Rydberg blockade on an 11-site patch of the maple-leaf lattice, at detuning Δ = 0.5

11 atoms sit on a triangular grid of spacing 1 (dots are empty):
 1   2   .   .
   3   .   .
 4   5   6   .
   7   8   9
 .   .  10  11
A radius of 1.3 blockades 18 pairs: 1–2, 1–3, 2–3, 3–4, 3–5, 4–5, 4–7, 5–6, 5–7, 5–8, 6–8, 6–9, 7–8, 8–9, 8–10, 9–10, 9–11, 10–11. No such pair may be doubly excited. In units of half the Rabi frequency, H = −Σ σˣᵢ − Δk on the allowed configurations, where k counts excited atoms and Δ = 0.5. Bound the lowest energy E₀.

Bounds, including those on Hψ/ψ, ⟨k⟩ and the cliques' levels, are rounded outwards (lower ones down, upper ones up). Widths come from the printed bounds.

Keeping the blockade only inside the cliques {1,2,3}, {4,5,7}, {6,8,9}, {10,11} enlarges the space, which can only lower the energy. Each clique is then a superatom whose drive grows as √size, with lowest level −(0.5 + √(0.25 + 4×3))/2 = −2 and −(0.5 + √(0.25 + 4×2))/2 > −1.687, so E₀ ≥ −3×2 − 1.687 = −7.687.

Off-diagonal elements are ≤ 0, so E₀ ≥ min Hψ/ψ for any ψ > 0 (Barta). The N(k) configurations with k excitations leave at most F(k) atoms free to be excited. Take ψ = 0.71ᵏ. Then Hψ/ψ (last column) is lowest for an excited set that leaves the most free:
k | N | such a set | its free atoms | F | −k/0.71 − 0.5k − 0.71F ≥
0 | 1 | {} | {1…11} | 11 | −7.81
1 | 11 | {1} | {4…11} | 8 | −7.59
2 | 37 | {1,4} | {6,8,9,10,11} | 5 | −7.37
3 | 42 | {6,7,10} | {1,2,3} | 3 | −7.86
4 | 12 | {1,4,6,10} | {} | 0 | −7.64
So this ψ gives E₀ ≥ −7.86. From above, ψ = 0.7ᵏ weights the rows by N×0.49ᵏ ≈ 1, 5.39, 8.88, 4.94, 0.692. The unrounded weights give ⟨k⟩ ≥ 1.949, so E₀ ≤ −(0.5 + 2/0.7)⟨k⟩ ≤ −6.54.

Now let ψ be any function of k. Barta gives E₀ ≥ −7.61 if every ratio r(k) = ψ(k+1)/ψ(k) has F(k)r(k) ≤ 7.61 − 0.5k − k/r(k−1). Rounding each down:
  r(0) = 7.61/11 → 0.6918
  r(1) = (7.61 − 0.5 − 1/0.6918)/8 → 0.708
  r(2) = (7.61 − 1 − 2/0.708)/5 → 0.757
  r(3) = (7.61 − 1.5 − 3/0.757)/3 → 0.7156
and finally 7.61 − 2 − 4/0.7156 ≈ 0.020 ≥ 0. This is a tridiagonal eigenproblem with squared off-diagonals (k+1)F(k) = 11, 16, 15, 12. Rayleigh's upper bound replaces F(k) by its mean (k+1)N(k+1)/N(k), giving 11, 2²×37/11 ≈ 13.5, 3²×42/37 ≈ 10.2, 4²×12/42 ≈ 4.57.

Or each excited atom brings its own factor:
atoms | neighbours | factor | true occupation ≈
1, 2 | 1: {2,3} | 0.67 | 0.24
11 | 11: {9,10} | 0.76 | 0.31
4 | 4: {3,5,7} | 0.76 | 0.24
6 | 6: {5,8,9} | 0.76 | 0.41
7 | 7: {4,5,8} | 0.76 | 0.27
10 | 10: {8,9,11} | 0.76 | 0.21
3 | 3: {1,2,4,5} | 0.67 | 0.08
9 | 9: {6,8,10,11} | 0.45 | 0.04
5 | 5: {3,4,6,7,8} | 0.45 | 0.03
8 | 8: {5,6,7,9,10} | 0.76 | 0.06
Of the 103 configurations, none is worse than the first of these three:
  none excited, all free: −3×0.67 − 6×0.76 − 2×0.45 ≥ −7.470
  {6,7,11} excited, {1,2,3} free: −1.5 − 3/0.76 − 3×0.67 ≥ −7.458
  {6,7,10} excited, {1,2,3} free: −1.5 − 3/0.76 − 3×0.67 ≥ −7.458
So E₀ ≥ −7.470, against −7.86 with one factor.

Barta's and Rayleigh's bounds, each optimized separately, with parameters counted after symmetry and widths relative to the 4.7866 that driving provably gains below −2:
  ψ(k), from the two tridiagonal eigenvalues (4 parameters): [−7.6073, −6.5704], 22%
  a factor per excited atom (10 parameters): [−7.4525, −6.7646], 14%
  × a function of k (13 parameters): [−7.2433, −6.7692], 9.9%
  × a factor per free atom (21 parameters): [−6.8790, −6.7853], 2.0%
  × pair factors at distance 2 in the blockade graph (30 parameters): [−6.8304, −6.7860], 0.93%
  eigenvector (all 103 configurations): [−6.7867, −6.7866]

Elsewhere ψ(k) gives [−2.37, −2.26] at Δ = −4, [−6.52, −5.68] at Δ = 0, [−11.75, −10.29] at Δ = 2 and [−80.60, −80.22] at Δ = 20. For large Δ the ends approach −4Δ − 12/Δ and −4Δ − 4.57/Δ.